Zero-range trimers of two identical ²³Na bosons and one ¹⁶⁸Er atom

Two identical ²³Na bosons and one ¹⁶⁸Er atom are at rest in the continuum, with orbital angular momentum L = 0. Units are such that ħ²/2m = 1 and 23/168. The ²³Na–¹⁶⁸Er and ²³Na–²³Na pairs have zero-range s-wave forces, which act only while the third particle's wave number q is below Λ = 1. The scattering length is a₁ = −30, −200, −3000, ∞, 1000, 100 or 20 for the first, with a₂ = 200. Enclose the trimers' energies E = −B.

Bounds and ranges are rounded outwards (lower ends down, upper ends up), with λ and each entry of Schur's maximum rounded up. Percentage excesses come from the printed bounds.

Counting levels. Below the dimer threshold, the number of levels under −B equals the number of eigenvalues above 1 of the Skorniakov–Ter-Martirosian kernel K(q, q′) on 0 < q < Λ (Birman–Schwinger). With k = ħ²/2m, a pair ij and its spectator l have kinetic energy κp² + νq², where κ = kᵢ + kⱼ and ν = kₗ + kᵢkⱼ/κ, and d(q) is the pair's inverse scattering amplitude. Passing a particle k from a pair κ to a pair κ′ contributes w/(π sin φ) times the Legendre function Q₀(z) = artanh(1/z), where sin φ = k/√(κκ′) and w counts the exchanges:
²³Na–¹⁶⁸Er has κ = 191/168 and ν = 214/191, so d₁(q) = √(0.9855q² + (168/191)B) − 1/a₁;
²³Na–²³Na has κ = 2 and ν = 107/168, so d₂(q) = √(0.3185q² + (1/2)B) − 1/a₂;
w = 1 and sin φ ≈ 0.1204 give K₁₁ ≈ 2.643 Q₀[((191/168)q² + (191/168)q′² + B)/((23/84)qq′)]/√(d₁(q) d₁(q′));
w = √2 and sin φ ≈ 0.6632 give K₁₂ ≈ 0.6788 Q₀[(2q² + (191/168)q′² + B)/(2qq′)]/√(d₁(q) d₂(q′)).
K is symmetric, and its other blocks vanish. These decimals are rounded, and everything is calculated from the unrounded κ, ν and sin φ.

Scale invariance. At B = 1/a = 0 and without the cut-off, each block multiplies q^(is − 1/2) by 2w sinh(φs)/[s sin 2φ cosh(πs/2)], with q measured in units of √κ. At s = 0 these form the matrix [1.0098, 2.0658; 2.0658, 0], whose top eigenvalue is at most λ = 2.632. It falls to 1 at s₀ ∈ [1.08699, 1.08700], so when every a is infinite there is an Efimov tower, with energy ratios tending to exp(2π/s₀) ≈ 323.9. Since Q₀ is positive and falls as B grows, Schur's test rules out levels below −B if d(q) ≥ λq√(ν/κ) for all q < Λ. Take a₁ = ∞, where the threshold is at B ≈ 5.000×10⁻⁵. The worst q is Λ, so B ≤ max of κ(λΛ√(ν/κ) + 1/a)² − νΛ², that is of 6.65 and 3.81.

Sharper tests. A trace of K² or K⁴ below 1 also excludes levels. For two-sided bounds, K is interpolated at n Gauss points on each of about 5 panels (more at shallower depths). Analyticity bounds the error in the Hilbert–Schmidt norm by a δ ∝ 3⁻ⁿ, and no eigenvalue moves by more. For the lowest level:
test | B ≥ | B ≤ | its excess over the best lower bound | time
Schur's test | – | 6.65 | 11505% | <0.01 s
tr K² < 1 | – | 0.102 | 78% | 0.06 s
tr K⁴ < 1 | – | 0.0649 | 13% | 0.06 s
n = 7, δ ≈ 0.13 | 0.030 | 0.11 | 92% | 0.08 s
n = 10, δ ≈ 0.0046 | 0.0560 | 0.0586 | 2.3% | 0.09 s
n = 14, δ ≈ 5.7×10⁻⁵ | 0.057285 | 0.057317 | 0.028% | 0.1 s
n = 19, δ ≈ 2.4×10⁻⁷ | 0.05730087 | 0.05730112 | 0.00044% | 0.1 s
At that level K's largest eigenvalues in size are about 1.000, −0.618, 0.184, −0.121 and 0.036; all but the 1 are slack in the traces. The leading eigenvector is 62% ²³Na–¹⁶⁸Er and 38% ²³Na–²³Na. As the depth below threshold shrinks, the three highest eigenvalues rise (uncertified; the trace runs over all, unrounded):
depth | first | second | third | tr K²
6 | 0.0358 | 0.00013 | 6.6×10⁻⁷ | 0.001770
0.6 | 0.3481 | 0.0180 | 0.00120 | 0.1667
0.06 | 0.9873 | 0.1790 | 0.0344 | 1.394
0.006 | 1.515 | 0.4946 | 0.1544 | 3.572
0.0006 | 1.869 | 0.8461 | 0.3471 | 6.107
6×10⁻⁶ | 2.258 | 1.341 | 0.6843 | 10.92
6×10⁻⁸ | 2.340 | 1.433 | 0.7453 | 12.23

The spectrum, with n = 19 (14 for the last column) and up to five levels. Depths are measured from the threshold.
a₁ | threshold B | depths of the levels | any other is shallower than
−30 | 5.000×10⁻⁵ | [0.04804, 0.04805] | 5×10⁻⁹
−200 | 5.000×10⁻⁵ | [0.05580, 0.05581]; [0.0001326, 0.0001327] | 5×10⁻⁹
−3000 | 5.000×10⁻⁵ | [0.05715, 0.05716]; [0.0002005, 0.0002006] | 5×10⁻⁹
∞ | 5.000×10⁻⁵ | [0.05725, 0.05726]; [0.0002060, 0.0002061] | 5×10⁻⁹
1000 | 5.000×10⁻⁵ | [0.05754, 0.05755]; [0.0002234, 0.0002235] | 5×10⁻⁹
100 | 0.0001137 | [0.06014, 0.06015]; [0.0003617, 0.0003618] | 1×10⁻⁸
20 | 0.002842 | [0.07017, 0.07018]; [6.738×10⁻⁵, 6.739×10⁻⁵] | 3×10⁻⁷